Quantum energy of scalar vibrations on the deltoidal trihexagonal lattice with two types of bond at T = 1/2

The infinite deltoidal trihexagonal lattice has sites A to F in each cell (r₁,r₂). With a bare letter meaning cell 0, the bonds of type 1 are the translates of A–B, A–C, A–F(0,−1), B–D(−1,0), B–E, C–D, C–E(1,−1), D–F and E–F; those of type 2 are the translates of B–E(0,−1), C–E and E–F(−1,0). Each site has one displacement u, with mass 1. Bonds have energy ½κ(u − u′)², with κ = 1 on type 1 and 2 on type 2. With ħ and Boltzmann's constant 1, bound W, the excess of the quantum over the classical mean energy per mode.

Bounds are rounded outwards (lower ones down, upper ones up), and the gaps between them come from the printed numbers. The factor by which the site weights grow is rounded up to a multiple of 1/2.

W is the mean of g = T(y coth y − 1), y = √x, over the eigenvalues x = ω² of D, the matrix of force constants. As a sum of 2Tx/(x + ν²) over Matsubara frequencies ν, g(x) has derivatives of alternating sign. The absolute entries of D map the site weights (1, 3, 3, 1, 7, 3) to (12, 38, 38, 12, 90, 38), at most 13 times as much, so x ≤ 13.

Summing the squares in a row of Dᵏ gives the diagonal of D²ᵏ.
At A and D, D²: 3² + 3×1² = 12; D⁴: 12² + 3×8² + 3×3² + 3×1² = 366; D⁶: 3×62² + 60² + 3×51² + 3×11² + 3×7² + 3×6² + 3×4² + 3×3² = 23628.
At B, C and F, D²: 5² + 2² + 3×1² = 32; D⁴: 32² + 28² + 14² + 2×8² + 2×4² + 4×3² + 2×2² + 2×1² = 2210.
At E, D²: 9² + 3×2² + 3×1² = 96; D⁴: 96² + 3×28² + 3×14² + 6×3² + 6×2² = 12234; D⁶: 1074² + 3×340² + 3×176² + 6×51² + 6×46² + 6×9² + 9×4² + 9×2² = 1622172.

For k = 0, 1, …, the moments mₖ = ⟨xᵏ⟩ begin 1, 5, 36, 322, 3266, 35450, 398632, 4567428. The means of (13 − x)xᵏ begin 8, 29, 146, 920, 7008, 62218.

A Gauss, Radau or Lobatto rule replaces the spectrum by a few weighted nodes with the same moments up to order K, fixing none, one or both ends of x's range as nodes. The others are the roots of a polynomial that is orthogonal under the weight which vanishes at those ends. The rule integrates a Hermite interpolant of g, whose remainder has one sign, so rules with a node at 0 give lower bounds and the others upper bounds.
K = 1: Lobatto gives (8/13) g(0) + (5/13) g(13), so W ≥ 0.502.
   Gauss gives g(5), so W ≤ 0.644.
K = 2: Radau gives (11/36) g(0) + (25/36) g(36/5), so W ≥ 0.593.
   Radau gives (64/75) g(29/8) + (11/75) g(13) ≈ 0.4226 + 0.1915, so W ≤ 0.615.
K = 3: Lobatto gives (327/1898) g(0) + 0.72315 g(146/29) + (314/3003) g(13) ≈ 0 + 0.46817 + 0.13650, so W ≥ 0.6046.
   Gauss, from the roots of 11x² − 142x + 314, gives 0.70082 g((71 − 23√3)/11) + 0.2992 g((71 + 23√3)/11) ≈ 0.2816 + 0.3269, so W ≤ 0.6085.
K = 4: Radau, from the roots of 157x² − 2369x + 6946, gives (753/6946) g(0) + 0.6882603 g(3.983864) + 0.2033320 g(11.10531) ≈ 0 + 0.3685827 + 0.2379971, so W ≥ 0.60657.
   Radau, from the roots of 109x² − 1042x + 1788, gives 0.540952 g(2.24151) + 0.3837064 g(7.31812) + (502/6663) g(13) ≈ 0.177161 + 0.331809 + 0.098354, so W ≤ 0.60733.
K = 5: Lobatto, from the roots of 1341x² − 17228x + 44192, gives 0.08653 g(0) + 0.641514 g(3.54126) + 0.218516 g(9.30587) + 0.0534425 g(13) ≈ 0 + 0.311522 + 0.225536 + 0.069766, so W ≥ 0.60682.
   Gauss, from the roots of 753x³ − 13643x² + 62758x − 65108, gives 0.3182 g(1.468) + 0.518095 g(5.09941) + 0.163704 g(11.5509) ≈ 0.07116 + 0.33886 + 0.19696, so W ≤ 0.60698.
K = 6: Radau, from the roots of 32554x³ − 644905x² + 3544371x − 5251862, gives 0.05031 g(0) + 0.4080022 g(2.409926) + 0.3885027 g(5.742093) + 0.1531893 g(11.65830) ≈ 0 + 0.1424188 + 0.2790101 + 0.1854987, so W ≥ 0.606927.
   Radau, from the roots of 99420x³ − 1686579x² + 7189262x − 6714308, gives 0.275681 g(1.30005) + 0.53941 g(4.7672) + 0.158674 g(10.8969) + 0.026236 g(13) ≈ 0.055123 + 0.334307 + 0.183270 + 0.034250, so W ≤ 0.606950.

Gaps are relative to the last row's midpoint, W ≈ 0.607.
K | W ≥ | W ≤ | gap/W
6 | 0.606927 | 0.606950 | 0.0038%
7 | 0.6069364 | 0.6069411 | 0.00077%
8 | 0.60693790 | 0.60693883 | 0.00015%
9 | 0.60693832 | 0.60693852 | 3.3×10⁻⁵%
These rules and 20 exact moments took 0.1 s. The Wigner–Kirkwood series begins 5/6 − 2/5 + 46/135 − 1633/4725 ≈ 0.4285. Over a range of T, K = 8 gives:
T | W ≥ | W ≤
2 | 0.202396 | 0.202397
1 | 0.375191 | 0.375192
1/2 | 0.606937 | 0.606939
1/4 | 0.80811 | 0.80832
1/8 | 0.9271 | 0.9291

Taking diagonal elements on C alone, with moments 1, 5, 32, 246, 2210, 22258, …, bounds its kinetic energy per coordinate: 0.559717985 ≤ ⟨p²/2m⟩ ≤ 0.559718059, where classically it is 1/4.